A characteristic polynomial for Rydberg atoms with blockade on a wheel with five spokes

The bonds ⟨ij⟩ are 1–2, 1–5, 1–6, 2–3, 2–6, 3–4, 3–6, 4–5, 4–6, 5–6. Each atom is 0 or 1 (excited, at energy δ), and bonded atoms are never both excited. Each allowed flip has amplitude −g. Enclose the lowest eigenvalue E₀ for
  (a) g = 2; δ = 1
  (b) g = 1 on site 6 and 2 elsewhere; δ = −2
  (c) g = 1; δ = −3

Bounds are rounded outwards (lower ones down, upper ones up). Percentages come from the rounded numbers as printed.

(a) No off-diagonal element is positive, so by Perron–Frobenius some ground state is nonnegative and has every symmetry. Up to the site permutations (1 2 3 4 5) and (1 2)(3 5), the amplitudes (with their weights) are ψ₁ on 000000 (1), ψ₂ on 100000 (5), ψ₃ on 000001 (1), ψ₄ on 101000 (5). The weight w counts the configurations that share an amplitude. H is symmetric for the squared norm Σ wψ², and ⟨H⟩ = Σ wψ(Hψ)/Σ wψ². On the amplitudes, H acts as
  (Hψ)₁ = −10ψ₂ − 2ψ₃
  (Hψ)₂ = −2ψ₁ + ψ₂ − 4ψ₄
  (Hψ)₃ = −2ψ₁ + ψ₃
  (Hψ)₄ = −4ψ₂ + 2ψ₄
The sums of the principal minors, size by size, are 1 + 1 + 2 = 4; −20 − 4 + 1 − 14 + 2 = −35; −24 − 40 − 8 − 14 = −86; 16. So q(x) = det(x − H) = x⁴ − 4x³ − 35x² + 86x + 16.

Expand about a whole number just below the spectrum: q(−6 + u) = u⁴ − 28u³ + 253u² − 790u + 400. The roots u are real because H is Hermitian, and positive because the signs alternate. With cₖ the coefficient of uᵏ, Σ 1/u = −c₁/c₀ and Σ 1/u² = (c₁² − 2c₀c₂)/c₀², and each sum exceeds the term of the lowest root. Σ 1/u = 79/40 gives E₀ ≥ −5.4937 (Newton's step), and Σ 1/u² = (790² − 2·400·253)/400² gives E₀ ≥ −6 + 400/√421700 ≥ −5.3841. The quotient of the sums is a weighted mean of the roots, so E₀ ≤ −6 + 790·400/421700 ≤ −5.2506. The trial state ψ = (9, 4, 3, 2) has Hψ = (−46, −22, −15, −12) and ⟨H⟩ = (−414 − 440 − 45 − 120)/(81 + 80 + 9 + 20) = −1019/190 ≤ −5.3631.

Hence −5.3841 ≤ E₀ ≤ −5.3631, a gap of 0.39% of the trial energy's depth below the best unsymmetrized configuration (at 0). Numerically (uncertified) E₀ ≈ −5.3782, so the upper bound has 72% of the slack.

(b) Now
  (Hψ)₁ = −10ψ₂ − ψ₃
  (Hψ)₂ = −2ψ₁ − 2ψ₂ − 4ψ₄
  (Hψ)₃ = −ψ₁ − 2ψ₃
  (Hψ)₄ = −4ψ₂ − 4ψ₄
The minors add to −2 − 2 − 4 = −8; −20 − 1 + 4 − 8 + 8 = −17; 42 + 80 + 4 + 16 = 142; −152. So q(x) = x⁴ + 8x³ − 17x² − 142x − 152.

Now q(−9 + u) = u⁴ − 28u³ + 253u² − 808u + 478. Σ 1/u = 404/239 gives E₀ ≥ −8.4085, and Σ 1/u² = (808² − 2·478·253)/478² gives E₀ ≥ −9 + 478/√410996 ≥ −8.2544. Their quotient gives E₀ ≤ −9 + 808·478/410996 ≤ −8.0602. The trial state ψ = (5, 4, 1, 4) has Hψ = (−41, −34, −7, −32) and ⟨H⟩ = (−205 − 680 − 7 − 640)/(25 + 80 + 1 + 80) = −766/93 ≤ −8.2365.

Hence −8.2544 ≤ E₀ ≤ −8.2365, a gap of 0.42% of the trial energy's depth below the best unsymmetrized configuration (at −4). Numerically E₀ ≈ −8.2440, so the lower bound has 58% of the slack.

(c) Now
  (Hψ)₁ = −5ψ₂ − ψ₃
  (Hψ)₂ = −ψ₁ − 3ψ₂ − 2ψ₄
  (Hψ)₃ = −ψ₁ − 3ψ₃
  (Hψ)₄ = −2ψ₂ − 6ψ₄
The minors add to −3 − 3 − 6 = −12; −5 − 1 + 9 + 14 + 18 = 35; 18 + 30 + 6 − 42 = 12; −104. So q(x) = x⁴ + 12x³ + 35x² − 12x − 104.

Now q(−8 + u) = u⁴ − 20u³ + 131u² − 316u + 184. Σ 1/u = 79/46 gives E₀ ≥ −7.4178, and Σ 1/u² = (316² − 2·184·131)/184² gives E₀ ≥ −8 + 184/√51648 ≥ −7.1904. Their quotient gives E₀ ≤ −8 + 316·184/51648 ≤ −6.8742. The trial state ψ = (5, 7, 1, 12) has Hψ = (−36, −50, −8, −86) and ⟨H⟩ = (−180 − 1750 − 8 − 5160)/(25 + 245 + 1 + 720) = −7098/991 ≤ −7.1624.

Hence −7.1904 ≤ E₀ ≤ −7.1624, a gap of 2.4% of the trial energy's depth below the best unsymmetrized configuration (at −6). Numerically E₀ ≈ −7.1627, so the lower bound has 99% of the slack.